A lower bound from an effective Hamiltonian: 8 electrons in 6 orbitals of propynal with its C3–H6 bond stretched to 1.90 Å

Propynal (C₃H₂O, SMILES C#CC=O, with its heavy atoms numbered from the left), with its C3–H6 bond stretched from 1.11 to 1.90 Å. It lies in the xy plane. Bond lengths in Å: C3–O 1.20. We keep 8 electrons in 6 localized RHF/6-31G orbitals, and freeze the other 20. Filled in the mean field: 1 = sp(O), 2 = σ(C3–H6), 3 = πz(C3–O), 4 = p(O). Empty: 5 = πz*(C3–O), 6 = σ*(C3–H6).
H = Σ h_pq E_pq + ½ Σ (pq|rs) (E_pq E_rs − δ_qr E_ps), where E_pq = a†_p↑ a_q↑ + a†_p↓ a_q↓. It is defined by these rounded integrals, in millihartree, with h_pq = h_qp and (pq|rs) = (qp|rs) = (rs|pq). Any others are small, and are set to zero.
h11 = −4634, h22 = −2587, h33 = −3972, h44 = −4213, h55 = −3241, h66 = −2518, h12 = 45, h14 = −24, h16 = −67, h24 = −231, h26 = −446, h35 = 627, h46 = 447
(11|11) = 884, (11|22) = 234, (11|33) = 594, (11|44) = 697, (11|55) = 477, (11|66) = 293, (22|22) = 498, (22|33) = 299, (22|44) = 276, (22|55) = 365, (22|66) = 483, (33|33) = 581, (33|44) = 573, (33|55) = 518, (33|66) = 339, (44|44) = 714, (44|55) = 478, (44|66) = 332, (55|55) = 554, (55|66) = 395, (66|66) = 504
(13|13) = 72, (14|14) = 102, (15|15) = 50, (16|16) = 17, (23|23) = 9, (24|24) = 13, (25|25) = 23, (26|26) = 159, (34|34) = 26, (35|35) = 158, (36|36) = 9, (45|45) = 13, (46|46) = 56, (56|56) = 21
(11|14) = 4, (11|16) = 35, (11|24) = 20, (11|26) = 59, (11|35) = −208, (11|46) = −141, (22|12) = −6, (22|14) = 5, (22|16) = −17, (22|26) = 17, (22|35) = 69, (22|46) = 56, (33|12) = −7, (33|14) = 2, (33|16) = 11, (33|24) = 31, (33|26) = 91, (33|35) = −102, (33|46) = −75, (44|12) = −5, (44|14) = 5, (44|16) = 17, (44|24) = 27, (44|26) = 66, (44|35) = −153, (44|46) = −126, (55|12) = −9, (55|16) = 3, (55|24) = 36, (55|26) = 127, (55|35) = 8, (55|46) = −30, (66|12) = −5, (66|14) = 2, (66|16) = −13, (66|24) = 2, (66|26) = 13, (66|35) = 50, (66|46) = 43
(12|14) = −2, (12|16) = 2, (12|24) = −3, (12|26) = −9, (12|35) = −3, (13|15) = −57, (13|25) = 2, (14|16) = −35, (14|24) = −2, (14|35) = −3, (15|23) = −3, (15|25) = −8, (15|36) = −3, (15|56) = −5, (16|35) = −13, (16|46) = −10, (23|25) = 14, (23|34) = 3, (23|36) = 7, (23|45) = 2, (23|56) = 12, (24|26) = 42, (24|35) = 7, (24|46) = −5, (25|34) = 3, (25|36) = 11, (25|45) = 3, (25|56) = 20, (26|35) = 36, (26|46) = −14, (34|36) = −5, (34|45) = −16, (34|56) = 9, (35|46) = 69, (36|45) = 7, (36|56) = 9

The aim is a lower bound on the lowest singlet level of one symmetry from a small matrix. The search is for the few configurations that have to be treated exactly. The exact low levels and their states were computed first, by diagonalization. No proof relies on them, but they were used to pose the problem, and help to choose the symmetry, where to start, which bounds to try or keep and when to stop. A ket such as |222u0d⟩ is the normalized, spin-adapted configuration with those occupations n1, n2, …, where u and d are single electrons that raise and lower the running spin by ½ (Condon–Shortley phases, creators in orbital order). Numbers are shown rounded, so 0.00 need not be exactly zero, and bounds are rounded outwards. Any number whose inputs aren't all shown comes from unrounded values, and a list of the lowest or largest may stop within a tie.

Setting up
Every term of H conserves the parity of n3 + n5. E₁ ≤ E₂ ≤ … are the levels of H on the 57 singlet configurations of 8 electrons with n3 + n5 even.
Measure energies from ⟨222200|H|222200⟩ = −17887. The mean field of |222200⟩, F_pq = h_pq + Σ_r n_r [(pq|rr) − ½(pr|rq)], has F11 = −874, F22 = −493, F33 = −566, F44 = −548, F55 = 191, F66 = 135, F12 = 17 and F24 = −103, with the rest at most 2 in size.
The lowest diagonal energies:
  |222200⟩ at 0
  ⟨222u0d|H|222u0d⟩ = F66 − F44 − (44|66) + 2(46|46) = 135 + 548 − 332 + 2·56 = 463 (p(O) → σ*)
  ⟨2u220d|H|2u220d⟩ = F66 − F22 − (22|66) + 2(26|26) = 135 + 493 − 483 + 2·159 = 463 (σ → σ*)
  ⟨22u2d0|H|22u2d0⟩ = F55 − F33 − (33|55) + 2(35|35) = 191 + 566 − 518 + 2·158 = 555 (πz → πz*)

Round 1
Gershgorin's theorem, with positive weights w, comes from a square (w_g c_f ± w_f c_g)² in the amplitudes of each two coupled configurations. Outside a chosen model space, it puts H above the diagonal matrix G_f = H_ff − R_f/w_f, with R_f = Σ |H_fg| w_g over the others outside. If the model space has m configurations, then by min-max level m + 1 is at least the lowest row G_f.
Take |222200⟩ as the model space. To reach a target t, start at w = 1 and keep raising each weight to the first whole number above R_f/(H_ff − t).
Take the target t = 0.2 H_ff − 410, the best for the fold below of ten that were tried, each raised by bisection as far as limited weights allow. 12 rows fall short, the worst needing 1545/780 = 2.0 for |222u0d⟩, 1164/854 = 1.4 for |22u2d0⟩ and 1968/1248 = 1.6 for |22uudd⟩. The weights settle at 37 for |222u0d⟩; 30 for |22uudd⟩; 23 for |22udud⟩; 22 for |22u2d0⟩ and |220u2d⟩; 21 for |222002⟩ and |22u0d2⟩; 2 to 17 for 46 more; 1 elsewhere. For example:
  |222u0d⟩: 463 − (218·30 to |22uudd⟩ + 238·21 to |222002⟩ + 17239 to 25 others)/37 = −315
Let i and j run over a model space, and on the span of the other configurations let H be at least a diagonal matrix with entries b_f > e. Completing the square in their amplitudes folds them into the effective Hamiltonian M_ij = H_ij − Σ_f H_if H_fj/(b_f − e) (Löwdin's partitioning). As H − e has no more negative eigenvalues than M − e, and M falls as e rises, level k is at least the lesser of e and M's k-th eigenvalue.
Fold into |222200⟩, with b_f = 0.2 H_ff − 410 and e = −429. This e is a round value near the best one, which was found numerically. The largest terms:
  |22uudd⟩: coupling −107; H_ff = 1048, b_f − e = 229
  |22udud⟩: coupling −76; H_ff = 906, b_f − e = 200
  |220220⟩: coupling 158; H_ff = 893, b_f − e = 198
  |202202⟩: coupling 159; H_ff = 644, b_f − e = 148
Then:
  M11 = 0 − 159²/148 − 158²/198 − 107²/229 − … = −430.23
So E₁ ≥ −430.3.
A configuration with the coupling v to M's eigenvector costs the bound v²/(b_f − e), against a second-order estimate of v²/(H_ff − e). Moving it into the model space should save about the difference, but moving in a low configuration may instead raise every b_f.
Candidates:
  |222u0d⟩: H_ff = 463, v = −1.4, cost 0.018, estimate 0.002
  |22uudd⟩: H_ff = 1048, v = −107, cost 50, estimate 7.8
  |220220⟩: H_ff = 893, v = 158, cost 126, estimate 19
  |202202⟩: H_ff = 644, v = 159, cost 171, estimate 24
Moving in each pair, with a new scan of the targets for each:
  |222u0d⟩ and |22uudd⟩, with t = 0.2 H_ff − 120: E₁ ≥ −246
  |222u0d⟩ and |220220⟩, with t = 0.2 H_ff − 180: E₁ ≥ −298
  |222u0d⟩ and |202202⟩, with t = 0.2 H_ff − 210: E₁ ≥ −324
  |22uudd⟩ and |220220⟩, with t = 0.2 H_ff − 220: E₁ ≥ −259
  |22uudd⟩ and |202202⟩, with t = 0.2 H_ff − 230: E₁ ≥ −273
  |220220⟩ and |202202⟩, with t = 0.2 H_ff − 370: E₁ ≥ −301

Round 2
Take |222200⟩, |222u0d⟩ and |22uudd⟩ as the model space.
Take the target t = 0.2 H_ff − 120. 14 rows fall short, the worst needing 987/564 = 1.75 for |22u2d0⟩, 1124/671 = 1.7 for |2u2d02⟩ and 1298/720 = 1.8 for |u2220d⟩. The weights settle at 28 for |2u2d02⟩; 27 for |22u2d0⟩ and |2ud2ud⟩; 24 for |2u220d⟩ and |2uu2dd⟩; 21 for |2uudd2⟩; 20 for |u2220d⟩; 2 to 18 for 47 more. For example:
  |2u2d02⟩: 689 − (231.5·21 to |2uudd2⟩ + 158.4·15 to |222002⟩ + 11373 to 22 others)/28 = 24
Fold into |222200⟩, |222u0d⟩ and |22uudd⟩, with b_f = 0.2 H_ff − 120 and e = −246. The largest terms:
  |222002⟩: couplings 56, 238, −120; H_ff = 1368, b_f − e = 400
  |22udud⟩: couplings −76, −161, 166; H_ff = 906, b_f − e = 307
  |22u0d2⟩: couplings 0, 131, −261; H_ff = 2200, b_f − e = 566
  |220220⟩: couplings 158, 0, −120; H_ff = 893, b_f − e = 305
  |220u2d⟩: couplings 0, 158, −383; H_ff = 1633, b_f − e = 453
Then:
  M11 = 0 − 159²/255 − 158²/305 − 76²/307 − … = −235.2
  M22 = 463 − 238²/400 − 161²/307 − 129²/237 − … = 12.1
  M33 = 1048 − 383²/453 − 261²/566 − 166²/307 − … = 349.0
  M23 = −218.0 + 158·383/453 + 161·166/307 + 238·120/400 + … = 151.4
  M13 = −107.4 + 158·120/305 + 76·166/307 + 56·120/400 + … = 17.9
M's lower triangle:
  |222200⟩: −235.15
  |222u0d⟩: −41.4, 12.15
  |22uudd⟩: 17.9, 151.4, 349.0
Its eigenvalues are −245.3, −35.7 and 407.1. So E₁ ≥ −246.
The eigenvector for E₁ is (0.98, 0.20, −0.08). Candidates:
  |22udud⟩: H_ff = 906, v = −121, cost 47, estimate 13
  |220220⟩: H_ff = 893, v = 164, cost 88, estimate 24
  |2u220d⟩: H_ff = 463, v = 13, cost 0.78, estimate 0.24
  |2ud2ud⟩: H_ff = 578.5, v = −43.2, cost 7.7, estimate 2.3
  |202202⟩: H_ff = 644, v = 143, cost 80, estimate 23
Moving in each pair, with a new scan of the targets for each:
  |22udud⟩ and |220220⟩, with t = 0.2 H_ff − 60: E₁ ≥ −181
  |22udud⟩ and |2u220d⟩, with t = 90: E₁ ≥ −189
  |22udud⟩ and |2ud2ud⟩, with t = 80: E₁ ≥ −176
  |22udud⟩ and |202202⟩, with t = 50: E₁ ≥ −156
  |220220⟩ and |2u220d⟩, with t = 70: E₁ ≥ −174
  |220220⟩ and |2ud2ud⟩, with t = 80: E₁ ≥ −162
  |220220⟩ and |202202⟩, with t = 0.2 H_ff − 70: E₁ ≥ −164
  |2u220d⟩ and |2ud2ud⟩, with t = 110: E₁ ≥ −191
  |2u220d⟩ and |202202⟩, with t = 0.2 H_ff − 60: E₁ ≥ −192
  |2ud2ud⟩ and |202202⟩, with t = 0.2 H_ff − 50: E₁ ≥ −187

Round 3
Take |222200⟩, |222u0d⟩, |22uudd⟩, |22udud⟩ and |202202⟩ as the model space.
Take the target t = 50. 10 rows fall short, the worst needing 668/413 = 1.6 for |2u220d⟩, 952/505 = 1.9 for |22u2d0⟩ and 1283/700 = 1.8 for |u2220d⟩. The weights settle at 8 for |2u220d⟩ and |22u2d0⟩; 7 for |2ud2ud⟩ and |2u2d02⟩; 6 for |u2220d⟩ and |2uu2dd⟩; 2 to 5 for 31 more; 1 elsewhere. For example:
  |22u2d0⟩: 555 − (156·5 to |220220⟩ + 159·4 to |20u2d2⟩ + 2440 to 21 others)/8 = 73
Fold into |222200⟩, |222u0d⟩, |22uudd⟩, |22udud⟩ and |202202⟩, with b_f = G_f and e = −156. The largest terms:
  |222002⟩: couplings 56, 238, −120, −51, 13; H_ff = 1368, b_f − e = 326
  |22u2d0⟩: couplings 0, 129, −48, −35, 0; H_ff = 555, b_f − e = 229
  |22u0d2⟩: couplings 0, 131, −261, −144, 0; H_ff = 2200, b_f − e = 540
  |220220⟩: couplings 158, 0, −120, −51, 0; H_ff = 893, b_f − e = 339
  |220u2d⟩: couplings 0, 158, −383, −186, 0; H_ff = 1633, b_f − e = 473
  |2u2d02⟩: couplings 20, 49, 44, 8.5, −120; H_ff = 689, b_f − e = 244
Then:
  M11 = 0 − 158²/339 − 47²/216 − 56²/326 − … = −112.9
  M22 = 463 − 238²/326 − 129²/229 − 158²/473 − … = 75.4
  M33 = 1048 − 383²/473 − 261²/540 − 120²/326 − … = 430.0
  M44 = 906 − 186²/473 − 93.5²/216 − 144²/540 − … = 697.6
  M23 = −218.0 + 158·383/473 + 238·120/326 + 131·261/540 + … = 75.0
M's lower triangle:
  |222200⟩: −112.9
  |222u0d⟩: −47.2, 75.4
  |22uudd⟩: −21.5, 75.0, 430.0
  |22udud⟩: −26.3, −14.4, −115.3, 697.6
  |202202⟩: 150.04, −38.2, 54.6, 12.9, 511.2
Its eigenvalues are −155.5, 57.4, 395.8, 560.3 and 743.3. So E₁ ≥ −156.

A trial state for E₁
Let ψ be the normalized lowest state in a trial space of selected configurations, with the mean μ (an upper bound), the residual r = (H − μ)ψ and the variance σ² = |r|². Select |222200⟩, |222u0d⟩, |22uudd⟩, |22udud⟩ and |202202⟩. Then μ = −51.3 and σ² = 34600. Here ψ = 0.97|222200⟩ − 0.22|202202⟩ + 0.09|22uudd⟩ + 0.07|22udud⟩ + 0.04|222u0d⟩.
The largest |r| are 139 on |220220⟩, 52 on |2u2d02⟩ and 48 on |022220⟩. Totals above each cut:
  above 100: one configuration, gain 20, share 56%
  above 50: two configurations, gain 24, share 63%
  above 30: seven configurations, gain 30, share 89%
  above 20: nine configurations, gain 31, share 93%
Here the gains are second-order estimates, and the shares are parts of |r|². Add all above 30, and then any whose new residuals are above it, which takes the trial space from five to 14 configurations. Then μ = −86.25 and σ² = 2500.

Result
So E₁ lies in [−156, −86.2], a window of 69.8. Diagonalization gives E₁ = −88.8 and E₂ = 230 (computed).

A second case: 7 electrons in a doublet, with the same Hamiltonian

The aim is a lower bound on the lowest doublet level of one symmetry from a small matrix. The search is for the few configurations that have to be treated exactly. Again the exact levels and states were used to pose the problem, and help to choose the symmetry, where to start, which bounds to try or keep and when to stop.

Setting up
Every term of H conserves the parity of n3 + n5. E₁ ≤ E₂ ≤ … are the levels of H on the 108 doublet configurations of 7 electrons with n3 + n5 even.
Measure energies from ⟨2u2200|H|2u2200⟩ = −17394. The mean field of |2u2200⟩ has F11 = −1108, F22 = −742, F33 = −860.5, F44 = −817.5, F55 = −162.5, F66 = −268.5, F12 = 20, F16 = 11.5, F24 = −103, F26 = −9.5, F35 = −62 and F46 = −36, with the rest at most 4.5 in size.
The lowest diagonal energies:
  |2u2200⟩ at 0
  ⟨222u00|H|222u00⟩ = F22 − F44 + ½(22|22) − (22|44) + ½(24|24) = −742 + 817.5 + ½·498 − 276 + ½·13 = 55 (p(O) → σ)
  ⟨2u2d0u|H|2u2d0u⟩ = F66 − F44 − (44|66) + 1.5(24|24) + ½(46|46) = −268.5 + 817.5 − 332 + 1.5·13 + ½·56 = 264.5 (p(O) → σ*)
  ⟨2ud2u0|H|2ud2u0⟩ = F55 − F33 − (33|55) + 1.5(23|23) + ½(35|35) = −162.5 + 860.5 − 518 + 1.5·9 + ½·158 = 272.5 (πz → πz*)
  |20220u⟩ at 319, |u22200⟩ at 381

Round 1
Take |2u2200⟩ as the model space.
Take the target t = −740, the best for the fold below of ten that were tried, each raised by bisection as far as limited weights allow. 21 rows fall short, the worst needing 1420/795 = 1.8 for |222u00⟩, 1549/1004.5 = 1.5 for |2u2d0u⟩ and 1691/1121 = 1.5 for |u22200⟩. The weights settle at 8 for |222u00⟩; 7 for |2u2d0u⟩; 6 for |u22200⟩, |2u2u0d⟩ and |22uud0⟩; 2 to 5 for 74 more; 1 elsewhere. For example:
  |222u00⟩: 55 − (168·6 to |22uud0⟩ + 159·4 to |202u02⟩ + 4687 to 35 others)/8 = −736
Fold into |2u2200⟩, with b_f = G_f and e = −767. This e is a round value near the best one, which was found numerically. The largest terms:
  |222u00⟩: coupling 103; H_ff = 55, b_f − e = 31
  |2u2d0u⟩: coupling 70; H_ff = 264.5, b_f − e = 88
  |2uu2d0⟩: coupling −67; H_ff = 435.5, b_f − e = 29
  |2u0220⟩: coupling 158; H_ff = 775, b_f − e = 409
Then:
  M11 = 0 − 103²/31 − 67²/29 − 158²/409 − … = −780.5
So E₁ ≥ −780.5.
Candidates:
  |222u00⟩: H_ff = 55, v = 103, cost 344, estimate 13
  |2u2d0u⟩: H_ff = 264.5, v = 70, cost 56, estimate 4.8
  |2uu2d0⟩: H_ff = 435.5, v = −67.4, cost 157, estimate 3.8
Moving in each pair, with a new scan of the targets for each:
  |222u00⟩ and |2u2d0u⟩, with t = −610: E₁ ≥ −695
  |222u00⟩ and |2uu2d0⟩, with t = −630: E₁ ≥ −715
  |2u2d0u⟩ and |2uu2d0⟩, with t = −660: E₁ ≥ −724

Round 2
Take |2u2200⟩, |222u00⟩ and |2u2d0u⟩ as the model space.
Take the target t = −610. 24 rows fall short, the worst needing 1689/991 = 1.7 for |u22200⟩, 1706/1229.5 = 1.4 for |22uud0⟩ and 2581/1753.5 = 1.5 for |u22u0d⟩. The weights settle at 8 for |u22200⟩; 7 for |u22u0d⟩; 6 for |2u2u0d⟩, |22uud0⟩, |u2u2d0⟩ and |u2uudd⟩; 2 to 5 for 71 more; 1 elsewhere. For example:
  |u22200⟩: 381 − (185·6 to |u2u2d0⟩ + 187.4·5 to |u2d2u0⟩ + 5671 to 34 others)/8 = −584
Fold into |2u2200⟩, |222u00⟩ and |2u2d0u⟩, with b_f = G_f and e = −695. The largest terms:
  |22200u⟩: couplings 5, 125, −171; H_ff = 844, b_f − e = 283
  |22uud0⟩: couplings 6.1, −168, 31; H_ff = 619.5, b_f − e = 250
  |2uuddu⟩: couplings 60, 22, −176; H_ff = 851.5, b_f − e = 89
  |2u0d2u⟩: couplings 0, 0, 158; H_ff = 1316.5, b_f − e = 215
  |202u02⟩: couplings 14, 159, 57; H_ff = 630, b_f − e = 171
Then:
  M11 = 0 − 158²/302 − 60²/89 − 88²/197 − … = −269.3
  M22 = 55 − 159²/171 − 168²/250 − 120²/197 − … = −526.8
  M33 = 264.5 − 176²/89 − 158²/215 − 171²/283 − … = −577.0
  M13 = 70.0 + 60·176/89 + 56·139/208 − 67·60/273 + … = 205.8
  M23 = 43.8 + 125·171/283 − 159·57/171 + 22·176/89 + … = 89.3
M's lower triangle:
  |2u2200⟩: −269.3
  |222u00⟩: 104.2, −526.8
  |2u2d0u⟩: 205.8, 89.3, −577.0
Its eigenvalues are −688.7, −562.2 and −122.2. So E₁ ≥ −695.
The eigenvector for E₁ is (−0.38, −0.25, 0.89). Candidates:
  |22200u⟩: H_ff = 844, v = −186, cost 122, estimate 22
  |2u2u0d⟩: H_ff = 453.5, v = 64, cost 19, estimate 3.6
  |2u2002⟩: H_ff = 1100, v = −148, cost 105, estimate 12
  |2uuddu⟩: H_ff = 851.5, v = −185, cost 385, estimate 22
  |u22200⟩: H_ff = 381, v = 6.9, cost 0.43, estimate 0.044
Moving in each pair, with a new scan of the targets for each:
  |22200u⟩ and |2u2u0d⟩, with t = −600: E₁ ≥ −678
  |22200u⟩ and |2u2002⟩, with t = −600: E₁ ≥ −666
  |22200u⟩ and |2uuddu⟩, with t = −590: E₁ ≥ −634
  |22200u⟩ and |u22200⟩, with t = −500: E₁ ≥ −629
  |2u2u0d⟩ and |2u2002⟩, with t = −590: E₁ ≥ −704
  |2u2u0d⟩ and |2uuddu⟩, with t = −580: E₁ ≥ −652
  |2u2u0d⟩ and |u22200⟩, with t = −460: E₁ ≥ −614
  |2u2002⟩ and |2uuddu⟩, with t = −580: E₁ ≥ −665
  |2u2002⟩ and |u22200⟩, with t = −480: E₁ ≥ −642
  |2uuddu⟩ and |u22200⟩, with t = −490: E₁ ≥ −628

Round 3
Take |2u2200⟩, |222u00⟩, |2u2d0u⟩, |2u2u0d⟩ and |u22200⟩ as the model space.
Take the target t = −460. 25 rows fall short, the worst needing 1346/960.5 = 1.4 for |22udu0⟩, 1660/1079.5 = 1.5 for |22uud0⟩ and 2437/1603.5 = 1.5 for |u22u0d⟩. The weights settle at 8 for |22uud0⟩ and |u22u0d⟩; 2 to 7 for 87 more; 1 elsewhere. For example:
  |22uud0⟩: 619.5 − (322·5 to |220u20⟩ + 147·6 to |22u0du⟩ + 5504 to 39 others)/8 = −380
Fold into |2u2200⟩, |222u00⟩, |2u2d0u⟩, |2u2u0d⟩ and |u22200⟩, with b_f = G_f and e = −614. The largest terms:
  |22200u⟩: couplings 5, 125, −171, 17, 0; H_ff = 844, b_f − e = 327
  |220u20⟩: couplings 0, 158, 0, 0, 0; H_ff = 1125, b_f − e = 157
  |2u2002⟩: couplings 56, 14, −139, 137, 0; H_ff = 1100, b_f − e = 269
  |2uuudd⟩: couplings −88, 35, 0, −142, 0; H_ff = 956, b_f − e = 198
  |202u02⟩: couplings 14, 159, 57, 87, 0; H_ff = 630, b_f − e = 253
  |u2u2d0⟩: couplings 0, 3.7, 0, 0, 185; H_ff = 977, b_f − e = 249
Then:
  M11 = 0 − 158²/218 − 88²/198 − 67²/210 − … = −265.0
  M22 = 55 − 158²/157 − 168²/234 − 159²/253 − … = −518.9
  M33 = 264.5 − 176²/324 − 171²/327 − 139²/269 − … = −204.9
  M44 = 453.5 − 142²/198 − 137²/269 − 158²/448 − … = −37.3
  M14 = −18.4 − 88·142/198 − 60·88/169 + 67·94.5/210 + … = −124.4
M's lower triangle:
  |2u2200⟩: −265.0
  |222u00⟩: 118.24, −518.9
  |2u2d0u⟩: 103.78, 100.2, −204.87
  |2u2u0d⟩: −124.4, 125.4, 194.2, −37.3
  |u22200⟩: −17.94, −21.5, −1.0, 10.4, −274.61
Its eigenvalues are −613.0, −431.1, −276.45, −110.7 and 130.7. So E₁ ≥ −614.

A trial state for E₁
Select |2u2200⟩, |222u00⟩, |2u2d0u⟩, |2u2u0d⟩ and |u22200⟩. Then μ = −92.6 and σ² = 93800. Here ψ = 0.78|2u2200⟩ − 0.60|222u00⟩ + 0.14|2u2u0d⟩ − 0.12|2u2d0u⟩ + 0.03|u22200⟩.

Result
So E₁ lies in [−614, −92.6], a window of 521.4. Diagonalization gives E₁ = −173.2 and E₂ = −32 (computed).